Glauber dynamics of the Blume–Capel model on the ruby lattice 3.4.6.4

Every site of the ruby lattice 3.4.6.4 (each site has 2 hexagon bonds and 2 triangle bonds) has a spin +, 0 or −. A configuration's weight has a factor 2/3 per bond that is ++ or −− (its inverse if +−). At rate 1 each site is redrawn given the rest. Bound the generator's least nonzero decay rate Δ, for all large periodic systems whose sides are multiples of 6 cells.

All bounds and ranges are rounded outwards (lower limits down, upper ones up). The percentage width comes from the printed bounds.

Dobrushin's bound. A one-site difference between two coupled copies heals at rate 1. It spreads to a neighbour no faster than its influence, the total variation by which it changes that neighbour's law. So Δ ≥ 1 − Σ influence. Throughout, outside neighbours are treated as independent, even if shared or adjacent, which only adds cases. A site's law, as one neighbour (the partner) changes, with one row for each value of its odds, up to symmetry:
other neighbours | odds +:0:− without the partner | odds if the partner is +, 0, − | influence (decimals rounded up)
hexagon bond:
hexagon +, triangle 0− | 1:1:1 | 4:6:9, 1:1:1, 9:6:4 | 5/19
hexagon +, triangle +− | 4:6:9 | 16:36:81, 4:6:9, 1:1:1 | 110/399
hexagon +, triangle +0 | 16:36:81 | 64:216:729, 16:36:81, 4:6:9 | 0.2489
hexagon +, triangle ++ | 64:216:729 | 256:1296:6561, 64:216:729, 16:36:81 | 1620/8113
triangle bond:
hexagon +0, triangle − | 1:1:1 | 4:6:9, 1:1:1, 9:6:4 | 5/19
hexagon ++, triangle − | 4:6:9 | 16:36:81, 4:6:9, 1:1:1 | 110/399
hexagon ++, triangle 0 | 16:36:81 | 64:216:729, 16:36:81, 4:6:9 | 0.2489
hexagon ++, triangle + | 64:216:729 | 256:1296:6561, 64:216:729, 16:36:81 | 1620/8113
Here 1 − (2·110/399 + 2·110/399) is about −0.10, so it fails.

Pairs. Minus the generator is a sum H of projectors hₓ = 1 − (conditional average over site x), which commute unless adjacent, so H² ≥ H + Σ{h,h′} over bonds. Also {h,h′} ≥ −c(h + h′), with c the two sites' maximal correlation given the rest. The largest distinct values:
bond | their odds without each other | joint weights | c²
hexagon | 4:6:9, 4:6:9 | [[16,36,81], [36,54,81], [81,81,81]] | 0.0608
hexagon | 4:6:9, 1:1:1 | [[16,24,36], [36,36,36], [81,54,36]] | 0.0643
hexagon | 4:6:9, 9:6:4 | [[16,16,16], [36,24,16], [81,36,16]] | 0.0585
hexagon | 1:1:1, 1:1:1 | [[4,6,9], [6,6,6], [9,6,4]] | 25/361
triangle | 4:6:9, 4:6:9 | [[16,36,81], [36,54,81], [81,81,81]] | 0.0608
triangle | 4:6:9, 1:1:1 | [[16,24,36], [36,36,36], [81,54,36]] | 0.0643
triangle | 4:6:9, 9:6:4 | [[16,16,16], [36,24,16], [81,36,16]] | 0.0585
triangle | 1:1:1, 1:1:1 | [[4,6,9], [6,6,6], [9,6,4]] | 25/361
So c ≤ 5/19 on hexagon bonds and 5/19 on triangle bonds. Then 1 − (2·5/19 + 2·5/19) is −1/19, so it fails.

The coefficient of h may depend on the other sites, which h leaves alone. An exact check shows {h,h′} + ah + a′h′ ≥ 0 with these a, listed by the site's odds without its partner, for partner +, 0, −:
hexagon bond: 64:216:729 → 0.244, 0.177, 0.141; 81:36:16 → 0.193, 0.209, 0.266; 729:216:64 → 0.141, 0.177, 0.244; 16:36:81 → 0.266, 0.209, 0.193; 4:6:9 → 0.278, 0.233, 0.244; 9:6:4 → 0.244, 0.233, 0.278; 1:1:1 → 0.274, 0.244, 0.274
triangle bond: 64:216:729 → 0.244, 0.177, 0.141; 81:36:16 → 0.193, 0.209, 0.266; 729:216:64 → 0.141, 0.177, 0.244; 16:36:81 → 0.266, 0.209, 0.193; 4:6:9 → 0.278, 0.233, 0.244; 9:6:4 → 0.244, 0.233, 0.278; 1:1:1 → 0.274, 0.244, 0.274
Over its bonds, a site's a add up, for example, to 0.233 + 0.274 + 0.193 + 0.274 = 0.974 amid hexagon +0, triangle +−; 0.193 + 0.274 + 0.233 + 0.274 = 0.974 amid hexagon +−, triangle +0; 0.244 + 0.244 + 0.244 + 0.244 = 0.976 amid hexagon +−, triangle +−; 2·0.274 + 0.193 + 0.233 = 0.974 amid hexagon ++, triangle 0−; 0.193 + 0.274 + 0.233 + 0.274 = 0.974 amid hexagon +−, triangle 0−; 2·0.244 + 2·0.244 = 0.976 amid hexagon ++, triangle −−; 2·0.244 + 2·0.244 = 0.976 amid hexagon −−, triangle ++. The largest possible sum is 0.976, so Δ ≥ 0.024.

Clusters. A semidefinite program shares the products in H² among the bonds and the connected sets of k sites, so that each set's Σb{h,h′} + Σah is ≥ 0 for every boundary. Then Δ ≥ 1 − Σa, summed over the sets that contain a site.
k | shapes | boundary cases | Δ ≥ (each a constant) | Δ ≥ (each a depends on the neighbours) | unknowns in the latter | seconds
2 | 2 | 56 | fails (≈ −0.053) | 0.0277 | 42 | 0.07
3 | 3 | 476 | 0.235 | 0.277 | 216 | 9
Without the positive products of non-neighbours, k = 3 gives 0.272.

Upper bound. Δ ≤ ⟨H²⟩/⟨H⟩ for any test function. Take Σεₓuₓ, with u = 1, 0, −1 on +, 0, − and ε having phases in multiples of π/3 whose differences have mean cosine −1 on hexagon bonds and −1/2 on triangle bonds (averaging over the pattern's symmetric images gives every such bond that mean). With dₓ = hₓuₓ, the ratio is 1 + 2Σ_bonds Re(ε*ε′)⟨dd′⟩/Σ_sites |ε|²⟨d²⟩. Each average lies between its extremes over all boundary conditions of a surrounding patch:
patch | ⟨d²⟩ | ⟨dd′⟩ hexagon | ⟨dd′⟩ triangle | Δ ≤
8 sites (0.03 s) | 0.475 to 0.574 | 0.098 to 0.136 | 0.102 to 0.136 | 0.481
10 sites (0.07 s) | 0.498 to 0.565 | 0.103 to 0.132 | 0.111 to 0.129 | 0.439
12 sites (0.3 s) | 0.518 to 0.561 | 0.11 to 0.131 | 0.115 to 0.128 | 0.403
Per cell, the last is 1 + (−12·0.11 − 6·0.115)/(6·0.561). So 0.277 ≤ Δ ≤ 0.403, a width of 31% of the upper bound.